Sharing the field among bonds: the XYZ model in a field on a graph of six sites and six bonds

Each site has a spin ½ with Pauli matrices X, Y, Z, and a string is a product of these. Enclose the lowest eigenvalue E₀ of
  (a) H = −3X₁X₂ − Y₁Y₂ + Z₁Z₂ − 2X₂X₃ − Y₂Y₃ + Z₂Z₃ − 4X₃X₄ + Y₃Y₄ + Z₃Z₄ − 2X₄X₅ − 2X₄X₆ − 4X₅X₆ − Y₅Y₆ − Z₅Z₆ − Z₁ − 6Z₂ − Z₃ − 6Z₄ − 2Z₅ − 2Z₆
  (b) H = −4X₁X₂ − Y₁Y₂ − Z₁Z₂ − 2X₂X₃ + Y₂Y₃ − Z₂Z₃ − 4X₃X₄ + Y₃Y₄ + Z₃Z₄ − 4X₄X₅ − Y₄Y₅ − Z₄Z₅ − 4X₄X₆ − Y₄Y₆ − Z₄Z₆ − 5X₅X₆ − 2Y₅Y₆ − 2Z₁ − 3Z₂ − Z₃ − 3Z₄ − 2Z₅ − 2Z₆

Bounds are rounded outwards (lower ones down, upper ones up). Percentages come from the rounded numbers as printed.

(a) Giving each term its own lowest eigenvalue, E₀ ≥ −43. On one bond, ZZ = q = ±1 is conserved, so YY = −qXX and the second Z is q times the first. That leaves two anticommuting strings, so xXX + yYY + zZZ with fields −b and −b′ has the lowest level qz − √((x − qy)² + (b + qb′)²), listed below for q = 1 and then −1. Each site's field may be divided among its bonds so as to raise the total. Split H into the left sides of
  −3X₁X₂ − Y₁Y₂ + Z₁Z₂ − Z₁ − (7/2)Z₂ ≥ min(1 − √(2² + (9/2)²), −1 − √(4² + (5/2)²)) = −1 − √89/2
  −2X₂X₃ − Y₂Y₃ + Z₂Z₃ − (5/2)Z₂ − Z₃ ≥ min(1 − √(1² + (7/2)²), −1 − √(3² + (3/2)²)) = −1 − 3√5/2
  −4X₃X₄ + Y₃Y₄ + Z₃Z₄ − 3Z₄ ≥ min(1 − √(5² + 3²), −1 − √(3² + 3²)) = −1 − 3√2
  −2X₄X₅ − (3/2)Z₄ − (1/2)Z₅ ≥ min(−√(2² + 2²), −√(2² + 1²)) = −2√2
  −2X₄X₆ − (3/2)Z₄ − (1/2)Z₆ ≥ −2√2
  −4X₅X₆ − Y₅Y₆ − Z₅Z₆ − (3/2)Z₅ − (3/2)Z₆ ≥ min(−1 − √(3² + 3²), 1 − √(5² + 0²)) = −1 − 3√2
So E₀ ≥ −4 − 10√2 − 3√5/2 − √89/2 ≥ −26.2133.

For an upper bound, take these blocks side by side (unnormalized, with Z = 1 on ↑):
  3|↑↑⟩ − 2|↑↓⟩ − 5|↓↑⟩ + |↓↓⟩ on sites 1 and 2, with ⟨Z₁⟩ = −1/3, ⟨X₂⟩ = −22/39, ⟨Y₂⟩ = 0, ⟨Z₂⟩ = 29/39, ⟨X₁X₂⟩ = 2/3, ⟨Y₁Y₂⟩ = 14/39, ⟨Z₁Z₂⟩ = −19/39
  2|↑↑⟩ − |↑↓⟩ − 2|↓↑⟩ + |↓↓⟩ on sites 3 and 4, with ⟨X₃⟩ = −1, ⟨Y₃⟩ = ⟨Z₃⟩ = ⟨Y₃Y₄⟩ = ⟨Z₃Z₄⟩ = 0, ⟨X₄⟩ = −4/5, ⟨Z₄⟩ = 3/5, ⟨X₃X₄⟩ = 4/5
  2|↑↑⟩ − |↑↓⟩ − |↓↑⟩ + |↓↓⟩ on sites 5 and 6, with ⟨X₅⟩ = ⟨X₆⟩ = −6/7, ⟨Z₅⟩ = ⟨Z₆⟩ = ⟨Z₅Z₆⟩ = 3/7, ⟨X₅X₆⟩ = 6/7, ⟨Y₅Y₆⟩ = −2/7
A term's mean is the product of its parts' means in the blocks. This gives ⟨H⟩ = −3·(2/3) − 14/39 − 19/39 − 2·(−22/39)·(−1) − 4·(4/5) − 2·(−4/5)·(−6/7) − 2·(−4/5)·(−6/7) − 4·(6/7) + 2/7 − 3/7 + 1/3 − 6·(29/39) − 6·(3/5) − 2·(3/7) − 2·(3/7) ≤ −22.9311.

Hence −26.2133 ≤ E₀ ≤ −22.9311, a gap of 14% of the trial energy's depth below the spectrum's mean (at 0). Numerically (uncertified) E₀ ≈ −23.2871, so the lower bound has 89% of the slack.

(b) Term by term, E₀ ≥ −48. Split H into the left sides of
  −4X₁X₂ − Y₁Y₂ − Z₁Z₂ − 2Z₁ ≥ min(−1 − √(3² + 2²), 1 − √(5² + 2²)) = −1 − √13
  −2X₂X₃ + Y₂Y₃ − Z₂Z₃ − 3Z₂ + (3/2)Z₃ ≥ min(−1 − √(3² + (3/2)²), 1 − √(1² + (9/2)²)) = −1 − 3√5/2
  −4X₃X₄ + Y₃Y₄ + Z₃Z₄ − (5/2)Z₃ − (1/2)Z₄ ≥ min(1 − √(5² + 3²), −1 − √(3² + 2²)) = 1 − √34
  −4X₄X₅ − Y₄Y₅ − Z₄Z₅ − (3/2)Z₄ ≥ min(−1 − √(3² + (3/2)²), 1 − √(5² + (3/2)²)) = −1 − 3√5/2
  −4X₄X₆ − Y₄Y₆ − Z₄Z₆ − Z₄ ≥ min(−1 − √(3² + 1²), 1 − √(5² + 1²)) = −1 − √10
  −5X₅X₆ − 2Y₅Y₆ − 2Z₅ − 2Z₆ ≥ min(−√(3² + 4²), −√(7² + 0²)) = −7
So E₀ ≥ −10 − 3√5 − √10 − √13 − √34 ≥ −29.3070.

For an upper bound, take these blocks side by side:
  5|↑↑↑⟩ + 3|↑↑↓⟩ + |↑↓↑⟩ + 2|↑↓↓⟩ + |↓↑↑⟩ + |↓↑↓⟩ + |↓↓↑⟩ + |↓↓↓⟩ on sites 1, 2 and 3, with ⟨Z₁⟩ = 35/43, ⟨Z₂⟩ = ⟨Z₁Z₂⟩ = 29/43, ⟨X₃⟩ = 38/43, ⟨Y₃⟩ = 0, ⟨Z₃⟩ = 13/43, ⟨X₁X₂⟩ = 22/43, ⟨Y₁Y₂⟩ = −10/43, ⟨X₂X₃⟩ = 30/43, ⟨Y₂Y₃⟩ = −14/43, ⟨Z₂Z₃⟩ = 19/43
  6|↑↑↑⟩ + 6|↑↑↓⟩ + 6|↑↓↑⟩ + 3|↑↓↓⟩ + 5|↓↑↑⟩ + 4|↓↑↓⟩ + 4|↓↓↑⟩ + 3|↓↓↓⟩ on sites 4, 5 and 6, with ⟨X₄⟩ = 58/61, ⟨Y₄⟩ = ⟨Y₄Y₅⟩ = ⟨Y₄Y₆⟩ = 0, ⟨Z₄⟩ = 17/61, ⟨Z₅⟩ = ⟨Z₆⟩ = 43/183, ⟨X₄X₅⟩ = ⟨X₄X₆⟩ = 56/61, ⟨Z₄Z₅⟩ = ⟨Z₄Z₆⟩ = 11/183, ⟨X₅X₆⟩ = 170/183, ⟨Y₅Y₆⟩ = 38/183
This gives ⟨H⟩ = −4·(22/43) + 10/43 − 29/43 − 2·(30/43) − 14/43 − 19/43 − 4·(38/43)·(58/61) + (13/43)·(17/61) − 4·(56/61) − 11/183 − 4·(56/61) − 11/183 − 5·(170/183) − 2·(38/183) − 2·(35/43) − 3·(29/43) − 13/43 − 3·(17/61) − 2·(43/183) − 2·(43/183) ≤ −26.1819.

Hence −29.3070 ≤ E₀ ≤ −26.1819, a gap of 12% of the trial energy's depth below the spectrum's mean (at 0). Numerically E₀ ≈ −26.4501, so the lower bound has 91% of the slack.